Weighted cluster bounds for the periodic Anderson model on the two-leg ladder at n = 1

Spin-½ electrons move on an infinite one-dimensional lattice with sites A and B in each cell. Each site i also has a second orbital, labelled i′. Each cell's bonds, with the far end's cell offset in brackets, are of two types:
  α (legs): A–A(1), B–B(1)
  β (rungs): A–B
Each site has three bonds.

  H = −Σ_bonds t T_ij + Σ_sites [U₂ d_i′ + ε′ n_i′ − v T_ii′],

with T_ij = Σ_σ (c†_iσ c_jσ + h.c.), n_i = n_i↑ + n_i↓ and d_i = n_i↑ n_i↓. Here t = 1, U₂ = 4, ε′ = −2 and v = 1.5. There is n = 1 electron per site, and e is the ground-state energy per site. How well do clusters of 2 to 4 sites, and stars, bound e from below?

Bounds are rounded outwards (lower ones down, upper ones up), and levels are rounded down unless marked “about”. Unless stated otherwise, gaps and percentages come from the printed numbers.

Single bonds. Sharing each site's terms equally among its bonds writes H − μ Σ (n_i + n_i′), with μ = −3, as a sum of two-site operators h.
  α, 2 per cell: h = −T_12 − 0.5(T_11′ + T_22′) + (4/3)(d_1′ + d_2′) + (1/3)(n_1′ + n_2′) + (n_1 + n_2). With N = 0 to 8 electrons the lowest levels are 0, 1/6 − (1/6)√10 ≥ −0.3604, −0.6819, −0.3841, 0.2523, 1.6159, 3.3181, 37/6 − (1/6)√10 ≥ 5.6396 and 8.
  β, 1 per cell: the same h as α.
A cell has ⟨Σ (n_i + n_i′)⟩ = 2, so e ≥ [2 × (−0.6819) − 0.6819 − 3 × 2]/2 ≥ −4.0229.

Stars. Give each site its own terms, with μ = −2.2, and half of each of its bonds. Its neighbours then enter through a single orbital 2, with hopping ½√(Σt²).
  Σt² = 3 × 1², so h = −√0.75 T_12 − 1.5 T_11′ + 4 d_1′ + 0.2 n_1′ + 2.2 n_1, with lowest levels 0, −0.8440, −1.4066, −1.1807, 0.0347, 3.7629 and 8.8 for N = 0 to 6.
So e ≥ [2 × (−1.4066) − 2.2 × 2]/2 = −3.6066.

Upper bounds come from trial states. Uncorrelated sites, filled at random so as to minimize just the on-site terms, have energy about −2.8028. A Hartree–Fock state in a doubled cell (local spins up to 0.26 per orbital, hardly any net spin) gives e ≤ −3.1602. Matrix-product states of bond dimension 16, 40 and 100 give e ≤ −3.1529, −3.1832 and −3.1930. A gap is the distance from a lower bound to −3.1930, relative to the energy −2.8028 + 3.1930 = 0.3902 gained over the uncorrelated sites.

Anderson's clusters. Averaging a ground state over the lattice's symmetries keeps its energy and gives equivalent terms equal means. All sites are equivalent. So if a cluster operator h has the same total coefficient, for each type of term, as one cell of H − μ Σ (n_i + n_i′), then 2e − 2μ = ⟨h⟩, which is at least the lowest level λ of h over all sectors of particle number and Sᶻ. Each bound has its own best μ, and a cluster's means refer to a mixture of the lowest states of h with the right density. The table gives the lower bound on e when each total is shared equally, and when the shares are optimized. Sites are named by position, so B1 is site B of cell 1.
row | sites | shape | bonds | largest sector | equal weights | optimized | gap | seconds
(a) | A0 B0 A1 | path | 1α 1β | 400 | −3.7705 | −3.6269 | 111% | 0.4
(b) | A0 B0 A1 B1 | 4-ring | 2α 2β | 4900 | −3.4851 | −3.4851 | 75% | 2
(c) | A0 A1 B1 A2 | star | 2α 1β | 4900 | −3.5555 | −3.4236 | 59% | 9
At equal size, optimized (c) beats (b) despite having fewer bonds.

Number the sites as listed, from 1. Row (a) has bonds α 13, β 12. In its certificate, at μ = −2.52, h is the sum over rows of the coefficient times the average of the operators.
operators | equal share | mean at equal shares (uncertified) | optimized coefficient, rounded
T_ii′, total −3:
  T_11′ | 1/3 | 0.88 | −0.89
  T_22′ | 1/3 | 0.83 | −0.64
  T_33′ | 1/3 | 0.84 | −1.47
d_i′, total 8:
  d_1′ | 1/3 | 0.01 | 3.53
  d_2′ | 1/3 | 0.003 | 0.09
  d_3′ | 1/3 | 0.01 | 4.38
n_i′, total 1.04:
  n_1′ | 1/3 | 0.27 | −0.24
  n_2′ | 1/3 | 0.70 | 0.57
  n_3′ | 1/3 | 0.32 | 0.71
n_i, total 5.04:
  n_1 | 1/3 | 0.75 | 2.21
  n_2 | 1/3 | 0.32 | 0.73
  n_3 | 1/3 | 0.64 | 2.1
The terms that leave no choice add −2 T_13 − T_12.
With 0, 1, 2, … electrons the lowest levels are about 0.00, −1.16, −2.208, −2.214, −2.212, −2.06, −1.00, 0.23, 2.11, 5.18, 9.08, 14.23, 20.16. The proved minimum gives e ≥ [−2.2144 − 2.52 × 2]/2 = −3.6272. A separate certificate, not shown, has less rounded coefficients, and its own minimum over all particle numbers gives −3.6269. Equal weights let ⟨n_1⟩ exceed ⟨n_2⟩ by 0.43, and the optimum brings both to about 0.57.

Reweighting (a) gains 0.1436, or 25% of its gap at equal weights. By the unrounded bounds of separate runs, reweighting only n_i′ with n_i gives 90% of that gain, only d_i′ gives 1% and only T_ii′ gives under 1%. Reweighting all but n_i′ with n_i gives 1%, all but d_i′ gives 96% and all but T_ii′ gives 93%.

The gap 0.4339 of (a) splits among the terms of H by the difference of their uncertified means:
term | coefficient per site | mean in the bound | in the best trial state | part of the gap
T_ii′ | −1.5 | 0.9037 | 0.8961 | 0.011
T_ij on α bonds | −1 | 1.0532 | 0.5183 | 0.535
T_ij on β bonds | −0.5 | 0.7888 | 0.4887 | 0.150
d_i′ | 4 | 0.0073 | 0.0087 | 0.006
n_i′ | −2 | 0.4265 | 0.5606 | −0.268

Result: −3.4236 ≤ e ≤ −3.1930, a gap of 59%. The lower bound comes from row (c), by a separate certificate that is not shown. The best mean-field energy found, −3.1602, is too high by 0.0328 to 0.2634.